Do the charges −1, −1 and 3/2 bind at masses 1, 0.9 and ∞?

In the 3D continuum (ħ = 1), three particles with masses 1, 0.9 and ∞ and charges −1, −1 and 3/2 have
H = p₁²/2 + 5p₂²/9 + 1/r₁₂ − 3/(2r₁₃) − 3/(2r₂₃).
E is the bottom of the spectrum, with particle 3 fixed.

Final and intermediate bounds are rounded outwards (lower ones down, upper ones up), with their coefficients rounded in the safe direction. Percentages come from the printed numbers.

1. The threshold. The atom 13 has reduced mass 1 and energy −9/8 and the atom 23 has reduced mass 0.9 and energy −1.0125, so binding means E < −9/8. Far away, particle 2 feels −1/(2r), which guarantees some binding but not how much.

2. One exponential. Any state's mean energy bounds E from above. Put r₁₂ = x + y, r₁₃ = x + z, r₂₃ = y + z, with volume r₁₂r₁₃r₂₃ dx dy dz. For the weight exp(−αx − βy − γz), let Π = αβγ. In units of 1/Π³, the overlap (the integral of 1) is 2(α + β + γ)(αβ + αγ + βγ) − 4Π, and the integral of 1/r₁₂ is 2α²β² + (α + β + γ)Π. By parts, ψ = e^(−F) has ⟨p²⟩ = ⟨∇²F⟩/2. Between two exponentials with exponents a, b and a′, b′ at a particle, its p² gives (a + b)(a′ + b′) − (ab′ + a′b)(1 − cos θ), with θ the angle there, and the integral of 1 − cos θ₁ is 4α²(β + γ). Take ψ = exp(r₁₂/2 − 3r₁₃ − 5r₂₃/2).
ψ² has (α, β, γ) = (5, 4, 11), Π = 220 and overlap 2·20·119 − 4·220 = 3880. 1/r₁₂ gives 2·20² + 4400 = 5200, 1/r₁₃ gives 2·55² + 4400 = 10450 and 1/r₂₃ gives 2·44² + 4400 = 8272.
Then p₁² gives −(1/2)·5200 + 3·10450 = 28750 and p₂² gives −(1/2)·5200 + (5/2)·8272 = 18080. The kinetic energy is (1/2)·28750 + (5/9)·18080 = 219775/9 and the net attraction is −5200 + (3/2)·10450 + (3/2)·8272 = 22883.
Multiplying the exponents by λ gives ⟨H⟩ ≤ 6.29368λ² − 5.89768λ. At λ ≈ 0.4685, E ≤ −5.89768²/(4·6.29368) ≤ −1.3816. That is 22.8% below −9/8.

3. Two exponentials. Take ψ = φ + χ/2, with φ = exp(r₁₂ − 4r₁₃ − 5r₂₃) and χ = exp(−5r₁₃ − 2r₂₃).
φ² has (α, β, γ) = (6, 8, 18), Π = 864 and overlap 2·32·300 − 4·864 = 15744. 1/r₁₂ gives 2·48² + 27648 = 32256, 1/r₁₃ gives 2·108² + 27648 = 50976 and 1/r₂₃ gives 2·144² + 27648 = 69120.
Then p₁² gives −32256 + 4·50976 = 171648 and p₂² gives −32256 + 5·69120 = 313344. The kinetic energy is (1/2)·171648 + (5/9)·313344 = 259904 and the net attraction is −32256 + (3/2)·50976 + (3/2)·69120 = 147888.
φχ has (α, β, γ) = (8, 6, 16), Π = 768 and overlap 2·30·272 − 4·768 = 13248. 1/r₁₂ gives 2·48² + 23040 = 27648, 1/r₁₃ gives 2·128² + 23040 = 55808 and 1/r₂₃ gives 2·96² + 23040 = 41472. The three 1 − cos θ give 5632, 3456 and 14336.
Then p₁² gives 15·13248 + 5·5632 = 226880 and p₂² gives 8·13248 + 2·3456 = 112896. The kinetic energy is (1/2)·226880 + (5/9)·112896 = 176160 and the net attraction is −27648 + (3/2)·55808 + (3/2)·41472 = 118272.
χ² has (α, β, γ) = (10, 4, 14), Π = 560 and overlap 2·28·236 − 4·560 = 10976. 1/r₁₂ gives 2·40² + 15680 = 18880, 1/r₁₃ gives 2·140² + 15680 = 54880 and 1/r₂₃ gives 2·56² + 15680 = 21952.
Then p₁² gives 5·54880 = 274400 and p₂² gives 2·21952 = 43904. The kinetic energy is (1/2)·274400 + (5/9)·43904 = 1454320/9 and the net attraction is −18880 + (3/2)·54880 + (3/2)·21952 = 96368.
Relative to φ², the other two have the weights (9/8)³ = 729/512 and (1/4)·(54/35)³ ≈ 0.9181574. The sums are about 44684.6 for the norm, 659092 for the kinetic energy and 404768 for the attraction.
Multiplying the exponents by λ gives ⟨H⟩ ≤ 14.7499λ² − 9.05833λ. At λ ≈ 0.3071, E ≤ −9.05833²/(4·14.7499) ≤ −1.3907.

4. Bazley's lower bound. Without 1/r₁₂ the ground state is exp(−3r₁₃/2 − 1.35r₂₃), at −9/8 − 1.0125 = −2.1375, and the next level is 0.759375 higher. The bare ground state has ⟨r₁₂⟩ = 3/3 + 3/2.7 − (3·(3/2)² + 7·(3/2)·1.35 + 3·1.35²)/(2·2.85³) ≤ 1.542, so by Cauchy–Schwarz 1/r₁₂ is at least 1/1.542 times its projector. That lifts this one state and leaves the next level where it is.
E ≥ −2.1375 + min(1/1.542, 0.759375) ≥ −1.4890.

Result: −1.4890 ≤ E ≤ −1.3907. The system is bound by at least 1.3907 − 9/8 = 0.2657, or about 23.6% of the atom's binding energy. A large basis gives −1.3961 (uncertified), so the proof finds about 98% of the binding.
Step 3's state has ⟨1/r₁₂⟩ ≤ 0.612, ⟨1/r₁₃⟩ ≈ 1.24 and ⟨1/r₂₃⟩ ≈ 1.02. So it stays below −9/8 while the coefficient of 1/r₁₂ is under 1 + 0.2657/0.612 ≥ 1.43.

Second case. Three particles with masses 1, 0.9 and ∞ and charges −1, −1.05 and 3/2 have
H = p₁²/2 + 5p₂²/9 + 1.05/r₁₂ − 3/(2r₁₃) − 1.575/r₂₃.

1. The threshold. The atom 13 has reduced mass 1 and energy −9/8 and the atom 23 has reduced mass 0.9 and energy −1.11628125, so binding means E < −9/8. Far away, particle 2 feels −0.525/r, which guarantees some binding but not how much.

2. One exponential. Take ψ = exp(r₁₂ − 11r₁₃/2 − 5r₂₃).
ψ² has (α, β, γ) = (9, 8, 21), Π = 1512 and overlap 2·38·429 − 4·1512 = 26556. 1/r₁₂ gives 2·72² + 57456 = 67824, 1/r₁₃ gives 2·189² + 57456 = 128898 and 1/r₂₃ gives 2·168² + 57456 = 113904.
Then p₁² gives −67824 + (11/2)·128898 = 641115 and p₂² gives −67824 + 5·113904 = 501696. The kinetic energy is (1/2)·641115 + (5/9)·501696 = 1198555/2 and the net attraction is −1.05·67824 + (3/2)·128898 + 1.575·113904 = 301530.6.
Multiplying the exponents by λ gives ⟨H⟩ ≤ 22.5666λ² − 11.3545λ. At λ ≈ 0.2516, E ≤ −11.3545²/(4·22.5666) ≤ −1.4282. That is 27.0% below −9/8.

3. Two exponentials. Take ψ = φ + 0.8χ, with φ = exp(r₁₂ − 8r₁₃ − 5r₂₃) and χ = exp(r₁₂ − 5r₁₃ − 8r₂₃).
φ² has (α, β, γ) = (14, 8, 26), Π = 2912 and overlap 2·48·684 − 4·2912 = 54016. 1/r₁₂ gives 2·112² + 139776 = 164864, 1/r₁₃ gives 2·364² + 139776 = 404768 and 1/r₂₃ gives 2·208² + 139776 = 226304.
Then p₁² gives −164864 + 8·404768 = 3073280 and p₂² gives −164864 + 5·226304 = 966656. The kinetic energy is (1/2)·3073280 + (5/9)·966656 = 18663040/9 and the net attraction is −1.05·164864 + (3/2)·404768 + 1.575·226304 = 790473.6.
φχ has (α, β, γ) = (11, 11, 26), Π = 3146 and overlap 2·48·693 − 4·3146 = 53944. 1/r₁₂ gives 2·121² + 151008 = 180290, 1/r₁₃ gives 2·286² + 151008 = 314600 and 1/r₂₃ gives 2·286² + 151008 = 314600. The three 1 − cos θ give 17908, 17908 and 59488.
Then p₁² gives 28·53944 + 13·17908 = 1743236 and p₂² gives 28·53944 + 13·17908 = 1743236. The kinetic energy is (1/2)·1743236 + (5/9)·1743236 = 16560742/9 and the net attraction is −1.05·180290 + (3/2)·314600 + 1.575·314600 = 1556181/2.
χ² has (α, β, γ) = (8, 14, 26), Π = 2912 and overlap 2·48·684 − 4·2912 = 54016. 1/r₁₂ gives 2·112² + 139776 = 164864, 1/r₁₃ gives 2·208² + 139776 = 226304 and 1/r₂₃ gives 2·364² + 139776 = 404768.
Then p₁² gives −164864 + 5·226304 = 966656 and p₂² gives −164864 + 8·404768 = 3073280. The kinetic energy is (1/2)·966656 + (5/9)·3073280 = 19716352/9 and the net attraction is −1.05·164864 + (3/2)·226304 + 1.575·404768 = 803858.4.
Relative to φ², the other two have the weights 1.6·(112/121)³ ≈ 1.268872 and 0.64·1³ = 0.64. The sums are about 157034 for the norm, 5810550 for the kinetic energy and 2292240 for the attraction.
Multiplying the exponents by λ gives ⟨H⟩ ≤ 37.0019λ² − 14.5970λ. At λ ≈ 0.1972, E ≤ −14.5970²/(4·37.0019) ≤ −1.4396.

4. Bazley's lower bound. Without 1.05/r₁₂ the ground state is exp(−3r₁₃/2 − 1.4175r₂₃), at −9/8 − 1.11628125 = −2.24128125, and the next level is 0.8372109375 higher. The bare ground state has ⟨r₁₂⟩ = 3/3 + 3/2.835 − (3·(3/2)² + 7·(3/2)·1.4175 + 3·1.4175²)/(2·2.9175³) ≤ 1.502, so by Cauchy–Schwarz 1.05/r₁₂ is at least 1.05/1.502 times its projector.
E ≥ −2.24128125 + min(1.05/1.502, 0.8372109375) ≥ −1.5423.

Result: −1.5423 ≤ E ≤ −1.4396. The system is bound by at least 1.4396 − 9/8 = 0.3146, or about 28.0% of the atom's binding energy. A large basis gives −1.4446 (uncertified), so the proof finds about 98% of the binding.
Step 3's state has ⟨1/r₁₂⟩ ≤ 0.627, ⟨1/r₁₃⟩ ≈ 1.19 and ⟨1/r₂₃⟩ ≈ 1.11. So it stays below −9/8 while the coefficient of 1/r₁₂ is under 1.05 + 0.3146/0.627 ≥ 1.55.